Cutting planes from counting electrons and coupling spins: 5 electrons in 5 orbitals of NiN at 1.75 Å

NiN, with its nuclei 1.75 Å apart along z. We keep 5 electrons in 5 atom-centred combinations of ROHF/def2-TZVP orbitals of the quartet, and freeze the other 30. They are 1 = s(Ni), 2 = sp(N→Ni), 3 = dxy(Ni), 4 = px(N), 5 = py(N).

H = Σ h_pq E_pq + ½ Σ (pq|rs)(E_pq E_rs − δ_qr E_ps), where E_pq = a_p†a_q + b_p†b_q, and a and b annihilate up and down electrons. Our bounds are for this finite model, defined by these rounded integrals, with h_pq = h_qp, (pq|rs) = (qp|rs) = (rs|pq) and all others zero. All energies are in millihartree.
h11 = −1514, h22 = −2699, h33 = −1972, h44 = −2318, h55 = −2318, h12 = −242
(11|11) = 329, (11|22) = 295, (11|33) = 454, (11|44) = 257, (11|55) = 257, (22|22) = 782, (22|33) = 353, (22|44) = 611, (22|55) = 611, (33|33) = 1000, (33|44) = 300, (33|55) = 300, (44|44) = 637, (44|55) = 575, (55|55) = 637
(12|12) = 12, (13|13) = 11, (14|14) = 6, (15|15) = 6, (23|23) = 1, (24|24) = 54, (25|25) = 54, (34|34) = 1, (35|35) = 1, (45|45) = 31
(11|12) = 10, (22|12) = 27, (33|12) = 14, (44|12) = 13, (55|12) = 13
(13|23) = −1, (13|45) = 1, (14|24) = 6, (14|35) = 1, (15|25) = 6, (15|34) = 1, (23|45) = 1, (24|35) = 1, (25|34) = 1

How far can a lower bound on the energy E of the lowest quartet be raised by linear inequalities that can be derived by hand, with no new matrix conditions? The variational 2-RDM (two-electron reduced density matrix) lower bound, or bootstrap, is a semidefinite program. Its unknowns are the one- and two-body moments (expectation values), and it minimizes ⟨H⟩ under conditions that the true state meets. The moments that it finds, the minimizer, need not be those of any state. They can be taken real, and averaged over spin rotations and the changes of orbitals' signs that leave H unchanged. For an open shell, averaging over rotations makes the program smaller but the bound weaker. We start with the sum rules ⟨N⟩ = 5, ⟨E_pq N⟩ = 5⟨E_pq⟩ and ⟨S²⟩ = 15/4, and with ⟨O†O⟩ ≥ 0 for every O that removes two electrons (the P condition), adds two (Q) or moves one (G). At each step we try several further conditions, and keep the cheapest that gains at least three quarters as much as the best.

For orbital 1, say, α1 = a1†a1, β1 = b1†b1, n1 = E11, q1 = n1 − 1, S1 is its spin, and s1 projects on single occupation. A configuration lists the number of electrons in each orbital. The upper bound comes from a trial state, here the lowest quartet eigenvector, at −7264.210. Its main configurations, with their weights rounded down, are 02111 53.6%, 11111 43.3%, 20111 2.9%. Numbers are computed in floating point unless they are called proved. Proved bounds are rounded outwards. Unproved energies and gains can be off by 1 in their last digit, as we round them so that they add up. Working uses the printed numbers, an expectation value given without working uses the unrounded moments, and a 0 may be a small number rounded.

Step 1. P, Q and G give −7266.316, which leaves a gap of 2.106. We show a few of the moments, rounded, in units of 10⁻⁴. We mostly pick ones that differ a lot from the trial state's, or that a test below depends on.
moment | meaning | trial state | minimizer
s3 | dxy(Ni) singly occupied | 10000 | 9972
q2q3 | excess electrons in sp(N→Ni) times excess electrons in dxy(Ni) | 0 | 74
S1·S2 | spin correlation of s(Ni) and sp(N→Ni) | −3173 | −3338
S2·S4 | spin correlation of sp(N→Ni) and px(N) | 390 | 460
E21² | a pair from s(Ni) to sp(N→Ni) | 2525 | 2340
E32² | a pair from sp(N→Ni) to dxy(Ni) | 0 | −35
E42² | a pair from sp(N→Ni) to px(N) | 0 | −23
Against the trial state, the minimizer changes the terms of H that move no electrons by −3.01. Among the others, it saves most on moving a pair from s(Ni) to sp(N→Ni) (−0.22), then a pair from sp(N→Ni) to px(N) (−0.13), then a pair from sp(N→Ni) to py(N) (−0.13).

To find the numbered tests, we scan thousands of simple inequalities at the minimizer, and pick a few that it breaks, favouring short ones with a large estimated gain.

(1) W = 5 S1·S2 − 3 S2·S4 vanishes unless sp(N→Ni) has an unpaired electron. If only orbital 1 has one too, W ≥ −15/4, and if only 4 has, W ≥ −¾. If both have, W is ½ in the quartet and −4 or 3 in the doublets. So W ≥ −4 s2.
⟨4 s2 + 5 S1·S2 − 3 S2·S4⟩ = 4(4454) + 5(−3338) − 3(460) = −254, which is impossible. The trial state gives 322. Mixing in 254/576 ≈ 44% of the trial state would repair it, so alone it can close at most that much of the gap.

(2) X = α3 + β3 − α2 takes integer values, so X(X − 1) ≥ 0.
⟨½X(X − 1)⟩ = ⟨α2 − α2α3 − α2β3 + α3β3⟩ = 7498 − 3820 − 3718 + 16 = −24, which is impossible. The trial state gives 0.

(3) An orbital that is empty or doubly occupied acts as a spin ½ (Anderson's pseudospin), which adding a pair flips. W = ¼[(n2 − 1)(n3 − 1) − (E23² + E32²)] is a product of the pseudospins of sp(N→Ni) and dxy(Ni). It is ¼ or −¾ if neither is singly occupied, and otherwise 0. So W ≤ ¼(1 − s3).
⟨¼(1 − s3) − W⟩ = ⟨¼ − ¼ s3 − ¼ q2q3 + ½ E32²⟩ = 2500 − ¼(9972) − ¼(74) + ½(−35) = −29, which is impossible. The trial state gives 0.

A triangle inequality says that the probabilities of an occupation pattern on three spin orbitals and of its opposite have a nonnegative sum.
A condition's cost is its number of Lagrange multipliers: one for an equation or inequality, and r(r + 1)/2 for each spin block with r rows, which makes 1000 for P, Q and G. Its gain is the rise in the bound when we add it and solve again.
condition | cost | gain
(1) alone | 1 | 0.039
(2) alone | 1 | 0.424
(3) alone | 1 | 0.054
(1), (2) and (3) | 3 | 0.434
(2) for every choice of orbitals | 20 | 0.474
(3) for every choice of orbitals | 20 | 0.084
(1) for every choice of orbitals | 60 | 0.053
all triangle inequalities | 240 | 0.904
We keep all triangle inequalities, and the gap falls to 1.202.

Step 2. The unit is now 10⁻⁵.
moment | meaning | trial state | minimizer
s1 | s(Ni) singly occupied | 43394 | 44354
s2 | sp(N→Ni) singly occupied | 43394 | 44353
s3 | dxy(Ni) singly occupied | 100000 | 99493
E21² | a pair from s(Ni) to sp(N→Ni) | 25252 | 24140
E41² | a pair from s(Ni) to px(N) | 0 | −245

(4) X = q1 + q2, the electrons in s(Ni) and sp(N→Ni) less 2, takes integer values, so X² ≥ X.
⟨X⟩ = ⟨q1 + q2⟩ = −49962 + 49996 = 34
⟨X²⟩ = ⟨2 − s1 − s2 + 2 q1q2⟩ = 200000 − 44354 − 44353 + 2(−55646) = 1
⟨½X(X − 1)⟩ = ½(1) − ½(34) = −16.5, which is impossible. The trial state gives 0.

(5) W = ¼[(n1 − 1)(n4 − 1) − (E14² + E41²)] is a product of the pseudospins of s(Ni) and px(N). It is ¼ or −¾ if neither is singly occupied, and otherwise 0. So W ≤ ¼(1 − s4).
⟨¼(1 − s4) − W⟩ = ⟨¼ − ¼ s4 − ¼ q1q4 + ½ E41²⟩ = 25000 − ¼(99722) − ¼(253) + ½(−245) ≈ −116, which is impossible. The trial state gives 0.

(6) Let F be the part of H on s(Ni), sp(N→Ni) and px(N), with the mean field of electrons outside (1 in orbital 3, 1 in orbital 5), which makes h11 = −811.5, h22 = −1762.5, h44 = −1459, h12 = −217.5, h14 = 0 and h24 = 0.
Diagonalizing it for each number of electrons and spin that can occur there, and rounding down to eighths, shows that F is at least: (0, 0) 0, (1, ½) −1810, (2, 0) −2877.375, (2, 1) −2727.125, (3, ½) −3255.375, (3, 3/2) −2942, (4, 0) −3124.875, (4, 1) −3126.875, (5, ½) −2674.375, (6, 0) −1810.
With X = n1 + n2 + n4 − 3 and T = S1 + S2 + S4, it follows that F ≥ L = −3333.375 − 200 X + 198 X² + 104 T². This is a subsystem constraint.
As plain numbers, the minimizer has ⟨F⟩ = −3255.186, ⟨X⟩ = 0.0027, ⟨X²⟩ = 0.00278 and ⟨T²⟩ = 0.75636, so ⟨F − L⟩ = −3255.186 + 3333.375 + 200(0.0027) − 198(0.00278) − 104(0.75636) ≈ −0.483, which is impossible. The trial state gives 0.19. So alone it can close at most 0.483/0.673 ≈ 72% of the gap.

condition | cost | gain
(4) alone | 1 | 0.009
(5) alone | 1 | 0.004
(6) alone | 1 | 0.015
(1), (2) and (3) | 3 | 0.001
(4) for every choice of orbitals | 10 | 0.009
(5) for every choice of orbitals | 20 | 0.042
(2) for every choice of orbitals | 20 | 0.000
The last addition has cut the gain of (1), (2) and (3) from 0.434 to 0.001. We keep (5) for every choice of orbitals, and the gap falls to 1.160.

Step 3. The unit is now 10⁻⁴.
moment | meaning | trial state | minimizer
q3 | excess electrons in dxy(Ni) | 0 | −47
s2 | sp(N→Ni) singly occupied | 4339 | 4437
s3 | dxy(Ni) singly occupied | 10000 | 9953
S2·S5 | spin correlation of sp(N→Ni) and py(N) | 390 | 424
E21² | a pair from s(Ni) to sp(N→Ni) | 2525 | 2411

(7) Let F be the part of H on s(Ni), sp(N→Ni) and py(N), with the mean field of electrons outside (1 in orbital 3, 1 in orbital 4), which makes h11 = −811.5, h22 = −1762.5, h55 = −1459, h12 = −217.5, h15 = 0 and h25 = 0.
Diagonalizing it for each number of electrons and spin that can occur there shows that F is at least: (0, 0) 0, (1, ½) −1810, (2, 0) −2877.375, (2, 1) −2727.125, (3, ½) −3255.375, (3, 3/2) −2942, (4, 0) −3124.875, (4, 1) −3126.875, (5, ½) −2674.375, (6, 0) −1810.
With X = n1 + n2 + n5 − 3 and T = S1 + S2 + S5, it follows that F ≥ L = −3333.375 − 200 X + 198 X² + 104 T².
As plain numbers, the minimizer has ⟨F⟩ = −3255.09, ⟨X⟩ = 0.0023, ⟨X²⟩ = 0.0027 and ⟨T²⟩ = 0.758, so ⟨F − L⟩ = −3255.09 + 3333.375 + 200(0.0023) − 198(0.0027) − 104(0.758) ≈ −0.62, which is impossible. The trial state gives 0.19. So alone it can close at most 0.62/0.81 ≈ 77% of the gap.

condition | cost | gain
(7) alone | 1 | 0.016
(6) alone | 1 | 0.016
(4) for every choice of orbitals | 10 | 0.000
We keep (7) alone, and the gap falls to 1.144.

Step 4.
moment | meaning | trial state | minimizer
s3 | dxy(Ni) singly occupied | 10000 | 9956
S1·S2 | spin correlation of s(Ni) and sp(N→Ni) | −3173 | −3303
S1·S3 | spin correlation of s(Ni) and dxy(Ni) | −100 | −76
S2·S5 | spin correlation of sp(N→Ni) and py(N) | 390 | 447
E21² | a pair from s(Ni) to sp(N→Ni) | 2525 | 2421
Against the trial state, the minimizer changes the terms of H that move no electrons by −0.85. Among the others, it saves most on moving a pair from s(Ni) to sp(N→Ni) (−0.12), then a pair from sp(N→Ni) to px(N) (−0.07), then a pair from sp(N→Ni) to py(N) (−0.05).

(8) While dxy(Ni) holds one electron, the other orbitals have spin 1 or 2, to make 3/2 in all. Then S3·S = ½(S² + S3² − (S − S3)²) is 5/4 or −¾. So S3·S ≤ (5/4) s3.
⟨S3·S⟩ = ⟨¾ s3 + S1·S3 + S2·S3 + S3·S4 + S3·S5⟩ = ¾(9956) + (−76) + 99 + 2488 + 2489 = 12467
⟨(5/4) s3 − S3·S⟩ = (5/4)(9956) − 12467 = −22, which is impossible. The trial state gives 5.7. So alone it can close at most 22/27.7 ≈ 79% of the gap.

(9) W = 5 S1·S2 − 3 S2·S5 vanishes unless sp(N→Ni) has an unpaired electron. If only orbital 1 has one too, W ≥ −15/4, and if only 5 has, W ≥ −¾. If both have, W is ½ in the quartet and −4 or 3 in the doublets. So W ≥ −4 s2.
⟨4 s2 + 5 S1·S2 − 3 S2·S5⟩ = 4(4435) + 5(−3303) − 3(447) = −116, which is impossible. The trial state gives 322. So alone it can close at most 116/438 ≈ 26% of the gap.

condition | cost | gain
(8) alone | 1 | 0.014
(9) alone | 1 | 0.013
(6) alone | 1 | 0.010
(8) for every choice of orbitals | 5 | 0.014
(4) for every choice of orbitals | 10 | 0.001
(9) for every choice of orbitals | 60 | 0.018
We keep (8) alone, and the gap falls to 1.130.

Step 5.
moment | meaning | trial state | minimizer
S1·S2 | spin correlation of s(Ni) and sp(N→Ni) | −3173 | −3307
S2·S3 | spin correlation of sp(N→Ni) and dxy(Ni) | 134 | 92
S2·S5 | spin correlation of sp(N→Ni) and py(N) | 390 | 447
E21 | an electron from s(Ni) to sp(N→Ni) | 8349 | 8357
E21² | a pair from s(Ni) to sp(N→Ni) | 2525 | 2418

(10) Let T = S1 + S2, the spin of s(Ni) and sp(N→Ni), and R = S − T. They must couple to spin 3/2, so T·S = ½(S² + T² − R²) is 0 if T² = 0, and otherwise has these ranges: T² = ¾, −¾ to 5/4; T² = 2, −3/2 to 5/2. So 5 T² − 3 T·S ≥ 0.
⟨T²⟩ = ⟨¾ s1 + ¾ s2 + 2 S1·S2⟩ = ¾(4440) + ¾(4440) + 2(−3307) = 46
⟨T·R⟩ = ⟨S1·S3 + S1·S4 + S1·S5 + S2·S3 + S2·S4 + S2·S5⟩ = −69 + (−411) + (−423) + 92 + 426 + 447 = 62
With T·S = T² + T·R, ⟨5 T² − 3 T·S⟩ = ⟨2 T² − 3 T·R⟩ = 2(46) − 3(62) = −94, which is impossible. The trial state gives 449. So alone it can close at most 94/543 ≈ 17% of the gap.

condition | cost | gain
(10) alone | 1 | 0.012
(9) alone | 1 | 0.023
(10) for every choice of orbitals | 10 | 0.012
(9) for every choice of orbitals | 60 | 0.024
We keep (9) alone, and the gap falls to 1.107.

Erdahl's T1 condition is ⟨O†O + OO†⟩ ≥ 0 for any sum O of products of three annihilators. The three-body terms cancel. T2 is like T1, but for products of a creator followed by two annihilators. T2′ extends T2 by letting each of its two squares add its own single annihilators, on any of the same orbitals, to O.
These five additions cost 263, and close 47% of the gap. Leaving out each addition in turn would lose 0.839, 0.030, 0.052, 0.024 and 0.023. For comparison, P, Q and G would leave 0.098 with all of T1 at a cost of 875, or 0.000 with all of T2′ at a cost of 10455. On top of all of T2′, our inequalities would add next to nothing.

For the member of the multiplet with Sz = S, which S₊ annihilates, instead of the average over rotations, P, Q and G alone would cost 2795 and leave an energy gap of 0.000.

For the conditions that we kept, the Lagrange multipliers write H as a constant plus terms with nonnegative expectation values (a sum-of-squares certificate, too long to print). Rounding them and the trial state, checking in exact arithmetic and rounding the result outwards proves −7265.317 ≤ E ≤ −7264.209.
Evaluating the certificate in the trial state shows where the remaining gap is, rounded so as to add up: 0.071 in P, 0.550 in Q, 0.344 in G, 0.017 in all triangle inequalities, 0.023 in (7), 0.006 in (8) and 0.096 in (9). The other condition has under 0.001.